Weighted clusters for the spin-1/2 XXZ model on a six-coordinated tetragonal net, J = (−1, −0.4), Δ = −1.5

Spins 1/2 sit on an infinite six-coordinated tetragonal net. Its 3D cell has two sites (A1, A2), and A1(1,0,0) is A1 shifted by (1,0,0) cells. Each cell's six bonds form two symmetry classes:
class 1, J₁ = −1: A1–A1(1,0,0), A2–A2(0,1,0) (making chains)
class 2, J₂ = −0.4: A1–A2, A1–A2(0,1,−1), A1–A2(2,1,0), A1–A2(1,−1,−1) (making separate nets)
H = Σ J (SˣᵢSˣⱼ + SʸᵢSʸⱼ + Δ SᶻᵢSᶻⱼ) counts each bond once, with Δ = −1.5 and ħ = 1. Bound the ground-state energy per site, e.

Bounds are rounded outwards (lower ones down, upper ones up). Unless stated otherwise, gaps and percentages come from the printed numbers.

Let t₁, t₂ be the means of ⟨SˣSˣ + SʸSʸ⟩ over each class and z₁, z₂ those of ⟨SᶻSᶻ⟩ over each class. Then e = −t₁ − 0.8 t₂ + 1.5 z₁ + 1.2 z₂. One bond splits by its total Sᶻ, with levels −0.875, 0.125, 0.375 in class 1; −0.35, 0.05, 0.15 in class 2. Term by term, e ≥ −0.875 − 2 × 0.35 = −1.5750.

Any state bounds e from above. These repeat a unit along the given cell vectors, perhaps with commuting or disjoint gates on top, so that interval arithmetic can evaluate them on the infinite lattice.
optimized unit | repeated by | e ≤
18 unentangled spins | (3,0,0) (1,2,1) (0,1,−1) | −0.4636
18 spins with 54 commuting gates exp(−iθSᶻSᶻ), one a bond, in local axes | (3,0,0) (1,2,1) (0,1,−1) | −0.5972
two 12-site clusters | (2,2,0) (2,−1,1) (1,−2,−1) | −0.5791
one 14-site cluster joined by one 4-site and one 3-site gate | (2,−1,0) (1,2,1) (0,1,−1) | −0.5925

For Anderson's cluster bound, spread one cell's total couplings, −2 for t₁, −1.6 for t₂, 3 for z₁ and 2.4 for z₂, over the matching terms in a cluster, to make an operator W. Averaged over its symmetry copies, ⟨W⟩ = 2e in the ground state, so e ≥ λ/2 for its lowest eigenvalue λ. The weights can be tuned, and other terms added with weights that cancel over equivalent places, since neither changes that average. These are six of 50 clusters tried with tuned weights, each the best trade-off of bound and simplicity in its size range, except V, picked as a weaker contrast:
I, A1 with four of its six neighbours: A1, A1(1,0,0), A1(−1,0,0), A2, A2(2,1,0)
II, A1 with four of its six neighbours and two further sites: A1, A1(1,0,0), A1(−1,0,0), A2, A2(2,1,0), A2(1,0,0), A2(1,1,0)
III, A1 with its six neighbours and two further sites: A1, A1(1,0,0), A1(−1,0,0), A2, A2(2,1,0), A2(0,1,−1), A2(1,−1,−1), A2(1,0,0), A2(1,1,0)
IV, A1 with its six neighbours and four further sites: A1, A1(1,0,0), A1(−1,0,0), A2, A2(2,1,0), A2(0,1,−1), A2(1,−1,−1), A2(1,0,0), A2(1,1,0), A1(2,0,0), A1(−2,0,0)
V, a class-1 bond with eight of its ten neighbours and two further sites: A1, A1(1,0,0), A2(1,0,0), A2(2,1,0), A2(1,1,−1), A2(1,−1,−1), A1(−1,0,0), A1(2,0,0), A2(0,1,−1), A2(2,−1,−1), A2(2,0,0), A2(1,1,0)
VI, A1 with its six neighbours and six further sites: A1, A1(1,0,0), A1(−1,0,0), A2, A2(2,1,0), A2(0,1,−1), A2(1,−1,−1), A2(1,0,0), A2(1,1,0), A2(0,1,0), A2(2,0,0), A1(2,0,0), A1(−2,0,0)

The table has certified lower bounds on e, with the number of free weights in brackets. The gap is from a row's best bound to the best trial state's energy, relative to that energy's magnitude, 0.5972.
cluster | sites | bonds by class | equal weights | tuned weights | added pair terms | added four-site terms | gap | seconds
I | 5 | 2+2 | −0.8492 | none free | none free | none free | 42% | <0.1
II | 7 | 3+4 | −0.8255 | −0.7735 (4) | −0.7409 (6) | −0.7406 (8) | 24% | 0.2
III | 9 | 3+6 | −0.8454 | −0.7384 (6) | −0.6942 (10) | not run | 16% | 0.3
IV | 11 | 5+6 | −0.8550 | −0.7227 (8) | −0.6909 (18) | not run | 16% | 1
V | 12 | 5+8 | −0.8450 | −0.7256 (10) | −0.7005 (28) | not run | 17% | 2
VI | 13 | 7+8 | −0.8399 | −0.7062 (12) | −0.6870 (30) | not run | 15% | 9
On VI, tuned weights close 55% of the gap from −0.8399 and added pair terms 7.9%. The 11 sites of IV beat the 12 of V by 0.0096.

Number the sites of VI from 1 to 13. Each row's terms share its weight evenly.
for | terms | equal weight | mean in a ground state of that W | tuned weight
t₁ | 1–2, 1–3 | −4/7 | 0.160 | −1.62
t₁ | 2–12, 3–13 | −4/7 | 0.404 | −0.34
t₁ | 4–10, 5–11 | −4/7 | 0.450 | −0.05
t₁ | 8–9 | −2/7 | 0.446 | 0.01
t₂ | 1–4, 1–5 | −0.4 | 0.119 | −0.83
t₂ | 1–6, 1–7 | −0.4 | 0.255 | −0.64
t₂ | 2–8, 3–9 | −0.4 | 0.118 | −0.16
t₂ | 10–13, 11–12 | −0.4 | 0.137 | 0.03
z₁ | 1–2, 1–3 | 6/7 | −0.073 | 2.03
z₁ | 2–12, 3–13 | 6/7 | −0.207 | 0.49
z₁ | 4–10, 5–11 | 6/7 | −0.226 | 0.31
z₁ | 8–9 | 3/7 | −0.228 | 0.17
z₂ | 1–4, 1–5 | 0.6 | −0.042 | 0.92
z₂ | 1–6, 1–7 | 0.6 | −0.143 | 0.69
z₂ | 2–8, 3–9 | 0.6 | −0.067 | 0.4
z₂ | 10–13, 11–12 | 0.6 | −0.063 | 0.39
Equal weights let t₁ be 0.160 on 1–2 but 0.450 on the equivalent 4–10. Tuning gives these two terms the weights −0.81 and −0.025, and both means become 0.268 in a mixture of the tuned W's lowest states. For total Sᶻ = 1/2, 3/2, 5/2, 7/2, 9/2, W's lowest levels are −1.4124, −1.4121, −1.4020, −1.2323, −1.0252, and no other sector goes below the least of them. With these rounded weights, interval Cholesky factorization proves W ≥ −1.4125, so e ≥ −0.7063. The table's −0.7062 comes from a separate certificate, with the weights tuned to seven decimals.

That optimum still tells apart operators that the lattice makes equivalent. Added terms equalize the sets (a), (b) and (c) in turn, each the best of up to four tried, using eight of the 18 further free weights.
set | added terms | mean just before its turn | weight
(a) | Sᶻ₁Sᶻ₁₀, Sᶻ₁Sᶻ₁₁ | 0.029 | 0.3
(a) | Sᶻ₂Sᶻ₇, Sᶻ₃Sᶻ₆ | 0.059 | 0.41
(a) | Sᶻ₂Sᶻ₉, Sᶻ₃Sᶻ₈ | −0.001 | −0.33
(a) | Sᶻ₅Sᶻ₁₂, Sᶻ₄Sᶻ₁₃ | −0.011 | −0.38
(b) | SˣSˣ + SʸSʸ on 1–10, 1–11 | 0.128 | −0.16
(b) | SˣSˣ + SʸSʸ on 2–7, 3–6 | 0.185 | 0.42
(b) | SˣSˣ + SʸSʸ on 2–9, 3–8 | 0.142 | −0.13
(b) | SˣSˣ + SʸSʸ on 4–13, 5–12 | 0.141 | −0.13
(c) | SˣSˣ + SʸSʸ on 1–8, 1–9 | 0.130 | −0.18
(c) | SˣSˣ + SʸSʸ on 2–5, 3–4 | 0.150 | 0.17
(c) | SˣSˣ + SʸSʸ on 2–11, 3–10 | 0.146 | 0.01
The 16 earlier weights are now −1.88, −0.13, 0.02, −0.01, −0.84, −0.85, 0.06, 0.03, 2.35, 0.43, 0.21, 0.01, 1.12, 0.96, 0.3, 0.02. With this rounding, W ≥ −1.3774, so e ≥ −0.6887, a gain of 0.0176. With unrounded weights, the three steps bring 60%, 35% and 5% of the gain. The table's −0.6870 comes from a separate certificate, with all 30 free weights tuned to seven decimals.

The best lower bound is the table's entry for VI with added pair terms, whose certificate isn't printed. So −0.6870 ≤ e ≤ −0.5972, which is 0.1336 to 0.2234 below the unentangled state's −0.4636. Diagonalizing 8 sites with periods (2,2,0) (1,−1,0) (0,1,1) gives an uncertified −0.6859.
uncertified mean | optimum of cluster VI | best trial state | difference × coefficient in e
t₁ | 0.2787 | 0.2920 | −0.0133
t₂ | 0.1741 | 0.1935 | −0.0155
z₁ | −0.1293 | −0.0868 | 0.0638
z₂ | −0.0624 | −0.0168 | 0.0547
The last column adds up to 0.0897, which differs from cluster VI's gap of 0.0898 owing to rounding.

Retuning cluster IV, without added terms, at other values of Δ gives these bounds, beside its uncertified means:
Δ | e ≥ | t₁ | t₂ | z₁ | z₂
−3 | −1.0846 | 0.21 | 0.14 | −0.15 | −0.13
−2.5 | −0.9587 | 0.22 | 0.14 | −0.15 | −0.12
−2 | −0.8369 | 0.24 | 0.15 | −0.15 | −0.11
−1 | −0.6266 | 0.29 | 0.22 | −0.12 | −0.06
−0.5 | −0.5620 | 0.31 | 0.25 | −0.08 | −0.03
0.5 | −0.4767 | 0.29 | 0.27 | −0.04 | −0.03
Used as a trial state at another Δ, the original ground state has energy e + (−z₁ − 0.8 z₂)(Δ + 1.5), which can't be below that row's bound. Since e ≤ −0.5972, Δ = 0.5 gives z₁ + 0.8 z₂ ≤ (−0.4767 + 0.5972)/(−2) ≤ −0.060 and Δ = −3 gives z₁ + 0.8 z₂ ≥ (−1.0846 + 0.5972)/1.5 ≥ −0.325.